(s + d)⊗h pseudo-Jahn–Teller model: lowest level of a sector

A level |s⟩ (σz = −1) and five degenerate levels |i⟩ (σz = +1) are mixed by five degenerate vibrations aᵢ. Their number of quanta, N = Σaᵢ†aᵢ, has no cut-off, and in units of one quantum
H = N + 0.5σz + 0.2Σᵢ(|s⟩⟨i| + |i⟩⟨s|)(aᵢ + aᵢ†).
Enclose the lowest energy E among the states that H connects to |s⟩ with no quanta.

Bounds are rounded outwards (lower ones down, upper ones up). Gaps, misses and percentage errors come from the printed numbers.

Rotations and reflections leave one state for each N: (Σaᵢ†²)ʲ on the starting state for N = 2j, and Σaᵢ†|i⟩⟨s| on that for N = 2j+1. Raising an |s⟩ state gives Σaᵢaᵢ† = N + 5 as the squared norm, and lowering it gives N. In this chain d(n) = ⟨n|H|n⟩ and β(n) = ⟨n−1|H|n⟩², counting sites from 0.
d(2j) = 2j − 0.5, β(2j) = 0.04(2j).
d(2j+1) = (2j+1) + 0.5 = 2j + 1.5, β(2j+1) = 0.04(2j+5).
Thus d = −0.5, 1.5, 1.5, 3.5, 3.5, 5.5, 5.5, 7.5, … and β = 0, 0.2, 0.08, 0.28, 0.16, 0.36, 0.24, 0.44, ….

For any weight q > 0, a link can lower the energy by at most qψ(n)² + (β/q)ψ(n−1)², by a completed square. So H ≥ diag R, with R(n) = d(n) − q(n) − β(n+1)/q(n+1) and q(0) = 0. The weights q(2j) = 0.4(2j) and q(2j+1) = 0.4(2j+5) give
R(2j) = 2j − 0.5 − 0.4(2j) − 0.1 = 1.2j − 0.6,
R(2j+1) = 2j + 1.5 − 0.4(2j+5) − 0.1 = 1.2j − 0.6.
So R = −0.6, −0.6, 0.6, 0.6, 1.8, … and E ≥ R(0) = −0.6.

Now keep sites 0 to 3 exact. For the tail, q(2j) = 0.5(2j) and q(2j+1) = 0.5(2j+5) give
R(2j) = 2j − 0.5 − 0.5(2j) − 0.08 = j − 0.58,
R(2j+1) = 2j + 1.5 − 0.5(2j+5) − 0.08 = j − 1.08.
Beyond site 3, R(n) ≥ R(5) = 0.92 ≥ x = −0.5973, so there the pivots of H − x, eliminated inwards by p(n) = d(n) − x − β(n+1)/p(n+1), are at least q(n). From q(4) = 2, rounding down:
p(3): 4.0973 − 0.16/2 → 4.0173
p(2): 2.0973 − 0.28/4.0173 → 2.0276
p(1): 2.0973 − 0.08/2.0276 → 2.0578
p(0): 0.0973 − 0.2/2.0578 → 0.0001
All are positive, so E ≥ −0.5973. The state ψ = (100, −22, 3) has Σψ² = 10493 and Σdψ² = −5000 + 726 + 13.5 = −4260.5, and the links subtract 2(2200√0.2 + 66√0.08) ≥ 2005, so ⟨H⟩ ≤ (−4260.5 − 2005)/10493 ≤ −0.5971.

The coupling lowers the level by S = d(0) − E ≈ 0.0972. Each row is a separate certificate, whose pivots keep more digits than the worked ones.
last site kept | lower (pivots) | upper (chain cut there) | gap/S | time
1 | −0.5991 | −0.5954 | 0.038 | 3 ms
2 | −0.597204 | −0.597135 | 7.1e-4 | 2 ms
3 | −0.5971942 | −0.5971929 | 1.3e-5 | 3 ms
4 | −0.597193566 | −0.597193553 | 1.3e-7 | 3 ms

The bound −0.6 misses by 2.9% of S, of which 38% is ⟨R⟩ − R(0) and 62% the dropped squares. Uncertified, ⟨N⟩ ≈ 0.0469 and ⟨σz⟩ ≈ −0.910.

Second-order perturbation theory about site 0 gives −0.5 − 0.2/2 ≈ −0.6000, which is too low by 2.9% of S. Fourth order adds (0.2/2²)(0.2/2 − 0.08/2) ≈ 0.0030, and the sum, −0.5970, is too high by 0.20% of S.

With the couplings scaled by λ, new round weights, and the miss and S taken from each row's upper bound:
λ | bound from the least R | E | its miss/S
0.25 | −0.5062500 | [−0.5062384, −0.5062383] | 0.19%
0.5 | −0.525000 | [−0.524816, −0.524815] | 0.75%
1.5 | −0.7250 | [−0.7119, −0.7118] | 6.2%
2 | −0.9000 | [−0.8621, −0.8620] | 10%
3 | −1.360 | [−1.246, −1.245] | 15%